Ising model on the honeycomb lattice, with J₁, J₂, J₄, J₅ and J₆

The infinite honeycomb lattice consists of the integer points (x, y) with x − y not divisible by 3, with metric R² = x² + xy + y². Each site has a spin σ = ±1, and H = Σ J σᵢσⱼ, counting each pair once, with couplings labelled by symmetry class.

class | R² | example | pairs per site
1 | 1 | (1,0) to (0,1) | 3/2
2 | 3 | (2,0) to (0,1) | 3
4 | 7 | (−2,0) to (0,1) | 3
5 | 9 | (−2,0) to (1,0) | 3
6 | 12 | (−2,0) to (0,2) | 3

Bound the ground-state energy per site, E₀, for (J₁, J₂, J₄, J₅, J₆) = (5, 1, −1, 1, 1), (−5, 1, 1, 1, 1), (−3, 1, 1, 1, 1), (2, 1, −1, 1, 1), (8, −2, 9, 8, −1), (3, −1, −1, 1, −1), (−5, 5, 3, 3, 1) and (10, 4, −3, 2, −2).

With spatial averages C = ⟨σᵢσⱼ⟩, the energy per site is E = (3/2)J₁C₁ + 3J₂C₂ + 3J₄C₄ + 3J₅C₅ + 3J₆C₆. An inequality that holds in every state of a small cluster can be averaged over all the cluster's symmetry images. That makes it a linear constraint on these moments in any configuration, periodic or not. Below, a, b, c, … are the values on a cluster's sites, in order, and brackets give the classes of their pairs. Each step adds a constraint that the last optimum violates, and minimizes E again. The steps were picked from a wider search, with the final certificate known.

For (5, 1, −1, 1, 1), E = (15/2)C₁ + 3C₂ − 3C₄ + 3C₅ + 3C₆. Term by term, E ≥ −39/2 at the moments (C₁, C₂, C₄, C₅, C₆) = (−1, −1, 1, −1, −1).
On the triangle a (1,0), b (2,0), c (0,1) [ab, ac in class 1; bc in 2], ⟨(a+b+c)²⟩ = 3 + 4C₁ + 2C₂ ≥ 1, as the sum is odd, so L₁ = 1 + 2C₁ + C₂ ≥ 0. It was −2 at the last optimum; now linear programming gives E ≥ −27/2 at (−1, 1, 1, −1, −1).
On the triangle a (1,−1), b (−2,0), c (0,2) [ab, ac in 4; bc in 6], (b+c−a)² ≥ 1 gives L₂ = 1 − 2C₄ + C₆ ≥ 0. It was −2; now E ≥ −21/2 at (−1, 1, 0, −1, −1).
On (0,1), (3,1), (0,4) [all pairs in class 5], (a+b+c)² ≥ 1 gives L₃ = 1 + 3C₅ ≥ 0. It was −2; now E ≥ −17/2 at (−1, 1, 0, −1/3, −1).
On (2,−2), (−2,0), (0,2) [all pairs in class 6], (a+b+c)² ≥ 1 gives L₄ = 1 + 3C₆ ≥ 0. It was −2; now E ≥ −15/2 at (−1, 1, 1/3, −1/3, −1/3).
On (0,−1), (1,0), (2,0) [bc in 1; ab in 2; ac in 4], (b+c−a)² ≥ 1 gives L₅ = 1 + C₁ − C₂ − C₄ ≥ 0. It was −4/3; now E ≥ −41/6 at (−5/9, 1/9, 1/3, −1/3, −1/3).
The certificate is E + 41/6 = (7/2)L₁ + (5/4)L₂ + L₃ + (7/12)L₄ + (1/2)L₅, in which no term is negative. From above, a search of periodic cells suggests σ = −1 only at (0,−1), (2,0), (−1,1), (0,1), (1,2), (1,3), with periods (3,−3), (3,3) (12-site cell). Per cell 14 of 18, 16 of 36, 12 of 36, 24 of 36 and 24 of 36 pairs are antiparallel, which matches the optimum, so E₀ = −41/6.
Relative to the ordering energy (a uniformly random configuration’s energy minus this one’s), 41/6, the gap went 185%, 98%, 54%, 24%, 9.8%, 0, and dropping one constraint reopens it to 98% (L₁), 24% (L₂), 29% (L₃), 17% (L₄) or 9.8% (L₅). For general couplings the multipliers are (J₁ + 2J₂)/2 on L₁, (4J₂ − J₁ − 6J₄)/4 on L₂, J₅ on L₃, (J₁ − 4J₂ + 6J₄ + 12J₆)/12 on L₄ and (J₁ − 4J₂)/2 on L₅. Varying J₆ alone, the proof holds for J₆ ≥ 5/12.

For (−5, 1, 1, 1, 1), E = −(15/2)C₁ + 3C₂ + 3C₄ + 3C₅ + 3C₆. With L₁ to L₅, E ≥ −31/2 at (1, −1, −1, −1/3, −1/3).
On the sites of L₁, (b+c−a)² ≥ 1 gives L₆ = 1 − 2C₁ + C₂ ≥ 0. It was −2; now E ≥ −19/2 at (1, 1, −1, −1/3, −1/3).
On the sites of L₂, (a+b+c)² ≥ 1 gives L₇ = 1 + 2C₄ + C₆ ≥ 0. It was −4/3; now E ≥ −15/2 at (1, 1, −1/3, −1/3, −1/3).
On the sites of L₅, (a−b+c)² ≥ 1 gives L₈ = 1 − C₁ − C₂ + C₄ ≥ 0. It was −4/3; now E ≥ −41/6 at (5/9, 1/9, −1/3, −1/3, −1/3).
The certificate is E + 41/6 = L₃ + (7/12)L₄ + (7/2)L₆ + (5/4)L₇ + (1/2)L₈. Take σ = −1 only where y ≡ 0, 1, 2 mod 6 (12-site cell). Per cell 4 of 18, 16 of 36, 24 of 36, 24 of 36 and 24 of 36 pairs are antiparallel, which matches the optimum, so E₀ = −41/6.
Relative to the ordering energy, 41/6, the gap went 127%, 39%, 9.8%, 0, and dropping one constraint reopens it to 29% (L₃), 17% (L₄), 98% (L₆), 24% (L₇) or 9.8% (L₈). For general couplings the multipliers are J₅ on L₃, (12J₆ − J₁ − 4J₂ − 6J₄)/12 on L₄, (2J₂ − J₁)/2 on L₆, (J₁ + 4J₂ + 6J₄)/4 on L₇ and (−J₁ − 4J₂)/2 on L₈. Varying J₄ alone, the proof holds for 1/6 ≤ J₄ ≤ 13/6. Below 1/6 the structure is beaten by σ = −1 only where x − y ≡ 1, 2, 4, 5 mod 12 (8-site cell), with moments (2/3, 1/3, 0, −1/3, −1/3).

For (−3, 1, 1, 1, 1), E = −(9/2)C₁ + 3C₂ + 3C₄ + 3C₅ + 3C₆. With L₁ to L₈, E ≥ −6 at (0, −1, −1/3, −1/3, −1/3).
On (1,0), (3,1), (0,2) [ac in 2; ab, bc in 4], (a+b+c)² ≥ 1 gives L₉ = 1 + C₂ + 2C₄ ≥ 0. It was −2/3; now E ≥ −11/2 at (1/3, −1/3, −1/3, −1/3, −1/3).
On a (0,−1), b (−2,0), c (1,0), d (−3,2), e (0,2) [ab, ac, bd, ce in 2; ad, ae, bc, de in 5; be, cd in 6], ⟨(a+b+c+d+e)²⟩ = 5 + 8C₂ + 8C₅ + 4C₆ ≥ 1, so L₁₀ = 1 + 2C₂ + 2C₅ + C₆ ≥ 0. It was −2/3; now E ≥ −21/4 at (1/2, 0, −1/3, −1/3, −1/3).
The certificate is E + 21/4 = (3/4)L₃ + (3/8)L₄ + (9/4)L₆ + (3/2)L₇ + (3/8)L₁₀. Take σ = −1 only where 4x − y ≡ 1, 2, 5, 7, 10, 11, 16, 20 mod 24 (16-site cell). Per cell 6 of 24, 24 of 48, 32 of 48, 32 of 48 and 32 of 48 pairs are antiparallel, which matches the optimum, so E₀ = −21/4.
Relative to the ordering energy, 21/4, the gap went 14%, 4.8%, 0, and dropping one constraint reopens it to 4.8% (L₃), 14% (L₄), 43% (L₆), 9.5% (L₇) or 4.8% (L₁₀). The simpler choice of σ = −1 only where y ≡ 0, 1, 2 mod 6 (12-site cell) has moments (5/9, 1/9, −1/3, −1/3, −1/3), so the certificate's nonzero term is L₁₀ = 2/9, and it lies (3/8)·(2/9) = 1/12 above the lower bound.

For (2, 1, −1, 1, 1), E = 3C₁ + 3C₂ − 3C₄ + 3C₅ + 3C₆. With L₁ to L₁₀, E ≥ −9/2 at (−1/2, 0, 1/3, −1/3, −1/3).
The certificate is E + 9/2 = (3/2)L₁ + (3/2)L₂ + (1/2)L₃ + (1/4)L₄ + (3/4)L₁₀. Take σ = −1 only where 4x − y ≡ 1, 2, 4, 8, 10, 11, 17, 19 mod 24 (16-site cell). Per cell 18 of 24, 24 of 48, 16 of 48, 32 of 48 and 32 of 48 pairs are antiparallel, which matches the optimum, so E₀ = −9/2.
Relative to the ordering energy, 9/2, dropping one constraint reopens the gap to 33% (L₁), 33% (L₂), 3.7% (L₃), 11% (L₄) or 33% (L₁₀). As C₂ = −(1/3)L₃ − (1/6)L₄ + (1/2)L₁₀, any configuration within ε of E₀ has −(2/3)ε ≤ C₂ ≤ (2/3)ε.

For (8, −2, 9, 8, −1), E = 12C₁ − 6C₂ + 27C₄ + 24C₅ − 3C₆. With L₁ to L₁₀, E ≥ −56 at (−1, 1, −1, −1/3, 1).
On (−2,0), (1,0), (0,1) [bc in 1; ac in 4; ab in 5], (a+b+c)² ≥ 1 gives L₁₁ = 1 + C₁ + C₄ + C₅ ≥ 0. It was −4/3; now E ≥ −31 at (0, 1/3, −2/3, −1/3, 1).
On (0,−2), (1,0), (2,0) [bc in 1; ab in 4; ac in 6], (a+b−c)² ≥ 1 gives L₁₂ = 1 − C₁ + C₄ − C₆ ≥ 0. It was −2/3; now E ≥ −30 at (−1/3, 1, −1/3, −1/3, 1).
On (−1,0), (2,0), (0,1) [ac, bc in 2; ab in 5], (a+b−c)² ≥ 1 gives L₁₃ = 1 − 2C₂ + C₅ ≥ 0. It was −4/3; now E ≥ −29 at (0, 1/3, −2/3, −1/3, 1/3).
On the sites of L₁₀, ⟨(a−b−c+d+e)²⟩ = 5 − 8C₂ + 8C₅ − 4C₆ ≥ 1, so L₁₄ = 1 − 2C₂ + 2C₅ − C₆ ≥ 0. It was −2/3; now E ≥ −76/3 at (−1/9, 1/9, −5/9, −1/3, 1/9).
The certificate is E + 76/3 = (1/3)L₃ + (5/2)L₇ + 5L₉ + 12L₁₁ + (11/2)L₁₄. Take σ = −1 only at (0,−1), (1,−1), (−1,0), (1,0), (4,0), (−1,1), (0,1), (2,1), (0,5), with periods (3,3), (−3,6) (18-site 3×3 cell). Per cell 15 of 27, 24 of 54, 42 of 54, 36 of 54 and 24 of 54 pairs are antiparallel, which matches the optimum, so E₀ = −76/3.
Relative to the ordering energy, 76/3, the gap went 121%, 22%, 18%, 14%, 0, and dropping one constraint reopens it to 0.66% (L₃), 6.6% (L₇), 6.6% (L₉), 21% (L₁₁) or 14% (L₁₄). As C₂ = 1/9 + (2/9)L₃ − (1/3)L₇ + (1/3)L₉ − (1/3)L₁₄, any configuration within ε of E₀ has 1/9 − (2/15)ε ≤ C₂ ≤ 1/9 + (2/3)ε.

For (3, −1, −1, 1, −1), E = (9/2)C₁ − 3C₂ − 3C₄ + 3C₅ − 3C₆. With L₁ to L₁₄, E ≥ −15/2 at (−1/3, −1/3, 1, −1/3, 1).
On the sites of L₁₂, (b+c−a)² ≥ 1 gives L₁₅ = 1 + C₁ − C₄ − C₆ ≥ 0. It was −4/3; now E ≥ −31/6 at (−5/9, 1/9, 1/3, −1/3, 1/9).
The certificate is E + 31/6 = (3/4)L₁ + (1/6)L₃ + (5/4)L₅ + (5/4)L₁₄ + (7/4)L₁₅. Take σ = −1 only at (−1,0), (1,0), (5,0), (0,1), (3,1), (5,1), (1,2), (0,5), (1,5), with periods (3,3), (−3,6) (18-site 3×3 cell). Per cell 21 of 27, 24 of 54, 18 of 54, 36 of 54 and 24 of 54 pairs are antiparallel, which matches the optimum, so E₀ = −31/6.
Relative to the ordering energy, 31/6, the gap went 45%, 0, and dropping one constraint reopens it to 6.5% (L₁), 1.6% (L₃), 12% (L₅), 16% (L₁₄) or 45% (L₁₅). The simpler choice of σ = +1 only where x − y ≡ 1, 5 mod 9 (6-site cell) has moments (−1/3, 1/9, 5/9, −1/3, 1/9), so the certificate's nonzero term is L₁ = 4/9, and it lies (3/4)·(4/9) = 1/3 above the lower bound.

For (−5, 5, 3, 3, 1), E = −(15/2)C₁ + 15C₂ + 9C₄ + 9C₅ + 3C₆. With L₁ to L₁₅, E ≥ −25/2 at (1/3, −1/3, −1/3, −1/3, 1/3).
On the centred hexagon a (2,−2), b (0,−1), c (3,−1), d (1,0), e (−1,1), f (2,1), g (0,2) [ab, ac, ad, bd, be, cd, cf, de, df, dg, eg, fg in 2; ae, af, bc, bg, cg, ef in 5; ag, bf, ce in 6], ⟨(a+b+c+d+e+f+g)²⟩ = 7 + 24C₂ + 12C₅ + 6C₆ ≥ 1, so L₁₆ = 1 + 4C₂ + 2C₅ + C₆ ≥ 0. It was −2/3; now E ≥ −119/10 at (7/15, −1/15, −7/15, −1/3, −1/15).
On a (1,−1), b (−1,0), c (1,0), d (2,0), e (0,2) [ac, cd in 1; ab, ad, ce in 2; bc, de in a further class 3, with R² = 4; ae, be in 4; bd in 5], ⟨(a+b−c+d+e)²⟩ = 5 − 4C₁ + 2C₂ + 4C₄ + 2C₅ ≥ 1, so L₁₇ = 2 − 2C₁ + C₂ + 2C₄ + C₅ ≥ 0. It was −4/15; now E ≥ −153/14 at (3/7, −1/7, −3/7, −1/7, −1/7).
The certificate is E + 153/14 = (3/28)L₆ + (9/28)L₇ + (15/28)L₉ + (75/28)L₁₆ + (51/14)L₁₇. Take σ = +1 only where 4x − y ≡ 1, 2, 5, 7, 10, 11 mod 21 (14-site √7×√7 cell). Per cell 6 of 21, 24 of 42, 30 of 42, 24 of 42 and 24 of 42 pairs are antiparallel, which matches the optimum, so E₀ = −153/14.
Relative to the ordering energy, 153/14, the gap went 14%, 8.9%, 0, and dropping one constraint reopens it to 0.65% (L₆), 0.65% (L₇), 2.2% (L₉), 14% (L₁₆) or 8.9% (L₁₇). As C₆ = −1/7 + (2/7)L₆ + (6/7)L₇ − (4/7)L₉ + (1/7)L₁₆ − (2/7)L₁₇, any configuration within ε of E₀ has −1/7 − (16/15)ε ≤ C₆ ≤ −1/7 + (8/3)ε.

For (10, 4, −3, 2, −2), E = 15C₁ + 12C₂ − 9C₄ + 6C₅ − 6C₆. With L₁ to L₁₇, E ≥ −162/11 at (−5/11, −1/11, 17/33, −1/3, 1/33).
On the sites of L₉, (a−b+c)² ≥ 1 gives L₁₈ = 1 + C₂ − 2C₄ ≥ 0. It was −4/33; now E ≥ −44/3 at (−4/9, −1/9, 4/9, −1/3, 1/9).
On the sites of L₁₇, ⟨(a+b+c+d−e)²⟩ = 5 + 4C₁ + 2C₂ − 4C₄ + 2C₅ ≥ 1, so L₁₉ = 2 + 2C₁ + C₂ − 2C₄ + C₅ ≥ 0. It was −2/9; now E ≥ −102/7 at (−3/7, −1/7, 1/3, −1/3, 5/21).
On a (3,−1), b (1,0), c (2,0), d (−1,1), e (0,1), f (2,1), g (0,2), k (1,2), l (1,3), add these lines, whose means follow the arrows:
  2(ac + de + kl) + bc + be + cf + eg + fk + gk → 12C₁
  ab + af + bd + bf + bg + ce + ck + dg + ek + fg + fl + gl → 12C₂
  −(ae + ak + cd + cl + dk + el) → −6C₄
  −(ad + al + dl) → −3C₆
Over 2⁹ states the least sum is −9, so L₂₀ = 3 + 4C₁ + 4C₂ − 2C₄ − C₆ ≥ 0. It was −4/21; now E ≥ −14 at (−7/15, −1/15, 1/3, −1/3, 1/5).
The certificate is E + 14 = 2L₃ + 3L₁₅ + 3L₂₀. Take σ = −1 only where x + y ≡ 0 mod 2 (4-site cell). Per cell 4 of 6, 8 of 12, 8 of 12, 8 of 12 and 0 of 12 pairs are antiparallel, and the moments are (−1/3, −1/3, −1/3, −1/3, 1), so E₀ = −14.
Relative to the ordering energy, 14, the gap went 5.2%, 4.8%, 4.1%, 0, and dropping one constraint reopens it to 5.2% (L₃), 7.1% (L₁₅) or 4.1% (L₂₀). The simpler choice of σ = −1 only where x − y ≡ 2 mod 3 (2-site cell) has moments (−1, 1, −1, 1, 1), so the certificate's nonzero terms are L₃ = 4 and L₂₀ = 4, and it lies 2·4 + 3·4 = 20 above the lower bound.

The searches whose results were kept took 0.7 s.